Delsarte–Yudin and Cohn–Woo three-point bounds for 18 particles on the sphere S³ with the Coulomb repulsion 1/r

N = 18 classical particles lie on the unit sphere in ℝ⁴, and r is the chord between two. The energy E sums 1/r over all 153 pairs, and E₀ is its minimum.

Bounds are rounded outwards (lower ones down, upper ones up). The percentages that pairs and triples leave or close come from the printed bounds, and shares of the slack are rounded so that they add up.

With t = x·y = 1 − r²/2, a pair has f(t) = 1/(2 − 2t)^(1/2). The zonal polynomials of S³ are P₁ = t, P₂ = (4t² − 1)/3, P₃ = 2t³ − t, P₄ = (16t⁴ − 12t² + 1)/5, P₅ = (16t⁵ − 16t³ + 3t)/3, … By the addition theorem, each structure factor S_k = 1 + (1/9) Σ_pairs P_k(t) is a sum of squares. For h = Σ c_k P_k,
E = 162 c₀ − 9 h(1) + Σ_pairs (f − h) + 9 Σ_(k≥1) c_k S_k,
so E₀ ≥ 162 c₀ − 9 h(1) if h ≤ f and c₁, c₂, … ≥ 0.

Where should h touch f? The uniform moments are ⟨t^j⟩ = 0, 1/4, 0, 1/8, 0, … If S₁ to S_m vanished, a particle's 17 partners would have Σ t^j = 18⟨t^j⟩ − 1 = −1, 7/2, −1, 5/4, −1, … up to j = m. Rule m, the Gauss or Radau quadrature for these sums, puts w partners at each root t of a polynomial. As f's derivatives are nonnegative, its Hermite interpolant there is an h ≤ f. Each has c_k ≥ 0, and proves E₀ ≥ 9 Σ w f. The last column is the rule's own 1 + Σ w P_(m+1)(t), which no real configuration can make negative. All entries are calculated from the unrounded t and w.
m | polynomial | t (w) | f(t) | lower bound | S_(m+1)
1 | 17t + 1 | −1/17 (17) | 0.6872 | 105.13 | −4.6
2 | (t + 1)(32t − 5) | −1 (3.16), 5/32 (13.84) | 0.5000, 0.7698 | 110.10 | −4.2
3 | 26t² + 6t − 5 | −0.569 (7.44), 0.338 (9.56) | 0.5645, 0.8691 | 112.581 | −1.1
4 | (t + 1)(30t² + 2t − 5) | −1 (0.78), −0.443 (7.71), 0.376 (8.5) | 0.5000, 0.5887, 0.8953 | 112.910 | 0.80
At m = 5, 4t³ + 6t² − 1 has a root outside (−1, 1). Rule 4 has S₆ = 4.2, S₇ = −0.39, S₈ = 0.29, S₉ = 0.47, S₁₀ = 1.9. Imposing S_k ≥ 0 up to k = 18 gives 112.918.

For an explicit h of degree 4, round the nodes to −1, −0.4, −0.4, 0.4, 0.4 (doubled where h is tangent). Calculated unrounded and shown to 5 decimals, f's divided differences are
order 0: 0.5, 0.59761, 0.59761, 0.91287, 0.91287
order 1: 0.16269, 0.21343, 0.39407, 0.76073
order 2: 0.08457, 0.2258, 0.45832
order 3: 0.10087, 0.29065
order 4: 0.13556
h = 0.5 + 0.16269(t + 1) + 0.08457(t + 1)(t + 0.4) + 0.10087(t + 1)(t + 0.4)² + 0.13556(t + 1)(t + 0.4)²(t − 0.4)
= 0.70398 + 0.34757t + 0.29868t² + 0.29065t³ + 0.13556t⁴
= 0.7956 + 0.49289 P₁ + 0.30026 P₂ + 0.14533 P₃ + 0.04236 P₄.
Here f − h = (t + 1)(t + 0.4)²(t − 0.4)² f⁽⁵⁾(ξ)/120 ≥ 0, h(1) = 1.77644 and E₀ ≥ 112.89.

Could real particles follow rule 4? Call its shells A, B, C. The polynomials ℓ_a = Σ ℓ_ak P_k that are 1 on shell a and 0 on the others are 0.1087 + 0.087 P₁ + 0.9783 P₂, 0.2767 − 1.3668 P₁ − 1.6435 P₂, 0.6146 + 1.2798 P₁ + 0.6652 P₂. Sums of their products would be uniform averages, so a pair in shell c, at t, would carry 18 Σ ℓ_ak ℓ_bk P_k(t)/n_k − ℓ_a(1)δ_bc − ℓ_b(1)δ_ac triangles with the other sides a and b, where n_k = 1, 4, 9 counts harmonics. The table uses the unrounded t and ℓ, and takes each triangle on one of its sides.
ab on c | Gram determinant | count
AA on A | −4 | −0.255
AB on A | −2.082 | 0.594
AC on A | −0.389 | −0.556
BB on A | −0.785 | −1.626
BC on A | −0.004 | 8.746
CC on A | −0.566 | 0.314
BB on B | 0.238 | 2.734
BC on B | 0.614 | 4.145
CC on B | 0.395 | 3.471
CC on C | 0.682 | 4.325
The count is negative for AA on A, AC on A and BB on A. The count is positive, although a negative determinant forbids the triangle, for AB on A, BC on A and CC on A.

For three distinct particles x, y, z let u = x·y, v = x·z, p = y·z − uv and q = (1 − u²)(1 − v²). The zonal polynomials of the azimuths about x become Q₀ = 1, Q₁ = p, Q₂ = (3p² − q)/2, Q₃ = (5p³ − 3pq)/2, Q₄ = (35p⁴ − 30p²q + 3q²)/8, Q₅ = (63p⁵ − 70p³q + 15pq²)/8, … Averaged over triples, M_k[i, j] = 16⟨u^i v^j Q_k⟩ + ⟨u^(i+j) (1 − u²)^k⟩ is positive semidefinite, by the same addition theorem, and the Gram determinant requires q ≥ p². A semidefinite program adds this up to total degree D, and interval arithmetic verifies its bound.
D | moments | nearest shells t (w) with w > 0.06, uncertified | lower bound | seconds
8 | 40 | −1 (0.6), −0.77 (0.8), −0.41 (7.2), 0.23 (0.2), 0.38 (8.2) | 112.940 | 0.2
10 | 66 | …, −0.82 (0.5), −0.49 (4.6), −0.29 (3.1), 0.37 (6.9), 0.44 (1.3) | 112.972 | 0.4
12 | 101 | …, −0.46 (4.4), −0.33 (2.8), 0.1 (0.5), 0.39 (7.8), 0.54 (0.1) | 112.9856 | 0.9
14 | 146 | …, −0.63 (1.3), −0.4 (6.1), −0.11 (0.5), 0.25 (0.8), 0.4 (7.4) | 112.9914 | 6.8
16 | 203 | …, −0.46 (4.8), −0.3 (2.1), 0.05 (0.8), 0.34 (1.7), 0.41 (6.1) | 113.0046 | 26

The best of 1000 numerical descents has, numerically, 5 kinds of site (4 + 4 + 4 + 4 + 2), with t from −1 to 0.490. Its verified energy gives 113.0046 ≤ E₀ ≤ 113.0729. Random positions average 129.87, so the correlation energy (the amount that the upper bound saves) is 16.80. Pairs alone leave 0.92% of the correlation energy. Triples close 14.2% of that at D = 8, 34.9% at D = 10, 43.6% at D = 12, 47.4% at D = 14 and 55.9% at D = 16, leaving 0.41%.

At D = 10 the gain over pairs (uncertified) falls to 95% without M₀, 11% without M₁, 41% without M₂ and 20% without M₃. It stays above 95% without any one of q ≥ p², M₄ and M₅. At D = 16, S₁ to S₈ are 0, 0.0012, 0.00026, 0.083, 1.0, 3.3, 0.36, 0.38 in the relaxed optimum (where 0 means under 10⁻⁴) and 0, 0.0053, 0.00045, 0.11, 1.2, 3.0, 0.40, 0.47 in the trial. On the trial, the certificate's slack comes from penalized triangles (38%), M₂ (24%), M₄ (11%), M₃ (9%), M₁ (9%), M₇ (6%) and smaller terms (3%). No pair's slack can exceed the gap, so interval bounds on it show that a ground state has every r ≥ 0.45.